The mean square radius and mean inverse radius of a particle in a power-law well, for l = 1

One particle moves in the 3D continuum with H = −½∇² + V, where V = r. Its lowest state with angular momentum l = 1 is ψ, with energy E₀. Enclose the mean square radius ⟨r²⟩ and the mean inverse radius ⟨1/r⟩, using trial functions that are r exp(−κr) times a polynomial of n terms. Bounds are rounded outwards. Widths are taken from the printed bounds; other table entries, intermediate steps and diagnostics use unrounded values.

The bound τ is rounded up, except where it multiplies another number. The table's energies E are rounded up too.

As r is convex in 1/r, it lies above its tangent at r = 2, 4 − 4/r. So V ≥ 4 − 4/r, and the second l = 1 level is at least β = 4 − 4²/18 = 28/9 ≈ 3.111.

Take the radial trial function φ = (1 + 3r)g, with g = r exp(−7r/4). Averages over the density g²r² are [rᵏ] = (k + 4)!/(24×(7/2)ᵏ). Hφ = hg, with h = −5/(2r) + 455/32 − 115r/32 + 3r². The squared norm is 1 + 60/7 + 1080/49 = 1549/49, while [(1 + 3r)h] = −35/16 + 215/32 + 3125/56 − 3735/196 + 2160/49 = 133845/1568 ≈ 85.3603 and [h²] ≈ 1225/192 − 15925/256 + 225425/1024 − 167.4247 + 240.5572 − 5175/49 + 34560/343 ≈ 232.593. So E ≈ 2.7002, which before rounding leaves the variance σ² ≈ 0.066449. By Temple and Eckart, φ's angle to ψ has tan θ ≤ τ = σ/(β − E) = 0.25778/0.41088 ≈ 0.6274.

A small angle alone does not bound an unbounded A. But expanding ⟨ψ|A|φ⟩ about either state shows that their means differ by at most τ(Δ + Δ_ψ), where Δ and Δ_ψ are the standard deviations of A in φ and ψ. For A = r², φ has ⟨A⟩ = 45480/10843 ≈ 4.194 and ⟨A²⟩ ≈ 29.235, so Δ = 3.412. The gap limits ψ's spread: Aψ's excited part has the energy ½⟨A′²⟩, so Δ_ψ² ≤ ⟨A′²⟩/(2(β − E)) = 4.868⟨r²⟩. The unknown X = ⟨r²⟩ then obeys X ≤ 6.335 + 1.384√X, so X ≤ 10.91. From below, A ≥ 0 is enough (Weinhold): ⟨A⟩ ≥ ⟨ψ|A|φ⟩²/4.194 ≥ (4.194 − 0.6274×3.412)²/(4.194(1 + τ²)) ≈ 0.7216.

For A = 1/r, φ has ⟨A⟩ = 7735/12392 ≈ 0.6242 and ⟨A²⟩ = 35917/74352, so Δ = 0.3057. As V ≥ 0, the kinetic energy obeys T ≤ H, and Hardy's 1/r² ≤ 8T/9 gives Δ_ψ² ≤ 2.400 − ⟨A⟩² ≤ 1.535², with the lower bound found next. So ⟨A⟩ ≤ 0.6242 + 0.6274×(0.3057 + 1.535) ≈ 1.78. From below, A ≥ 0 is enough (Weinhold): ⟨A⟩ ≥ ⟨ψ|A|φ⟩²/0.6242 ≥ (0.6242 − 0.6274×0.3057)²/(0.6242(1 + τ²)) ≈ 0.2149.

Each row takes the round κ with the least τ, in a range set by a numerical estimate of ⟨r⟩, with round coefficients up to n = 2 and Ritz vectors beyond, all evaluated in exact rationals. The times leave out the search:
n | κ | ms | E | σ | τ | ⟨r²⟩ in φ | in ψ | ⟨1/r⟩ in φ | in ψ
1 | 5/4 | 0.3 | 2.78125 | 0.603 | 1.83 | 4.800 | [0.0, 42.3] | 0.6250 | [0.00, 4.16]
2 | 7/4 | 0.6 | 2.70023 | 0.258 | 0.628 | 4.194 | [0.7, 11.0] | 0.6242 | [0.21, 1.78]
3 | 7/3 | 1 | 2.67179 | 0.112 | 0.255 | 3.666 | [2.27, 5.65] | 0.6430 | [0.47, 1.10]
4 | 2 | 1 | 2.66844 | 0.0821 | 0.186 | 3.554 | [2.61, 4.88] | 0.6454 | [0.525, 0.968]
6 | 8/3 | 2 | 2.66786 | 0.0109 | 0.0246 | 3.539 | [3.41, 3.70] | 0.6454 | [0.630, 0.687]
8 | 10/3 | 4 | 2.66783 | 0.00225 | 0.00509 | 3.538 | [3.513, 3.571] | 0.6454 | [0.642, 0.654]
12 | 10/3 | 6 | 2.66783 | 6.63×10⁻⁵ | 0.000150 | 3.5378 | [3.5370, 3.5388] | 0.64537 | [0.64528, 0.64562]

The last intervals are 0.051% and 0.053% of their middles wide. Finite differences (uncertified) give ⟨r²⟩ = 3.538 and ⟨1/r⟩ = 0.6454, and the rest of the spectrum from 3.88, so β keeps 37% of the gap. The worked φ's true tan θ is 0.14, against 0.63. For ⟨r²⟩, the true Δ_ψ is 2.41, against the last row's bound of 4.00.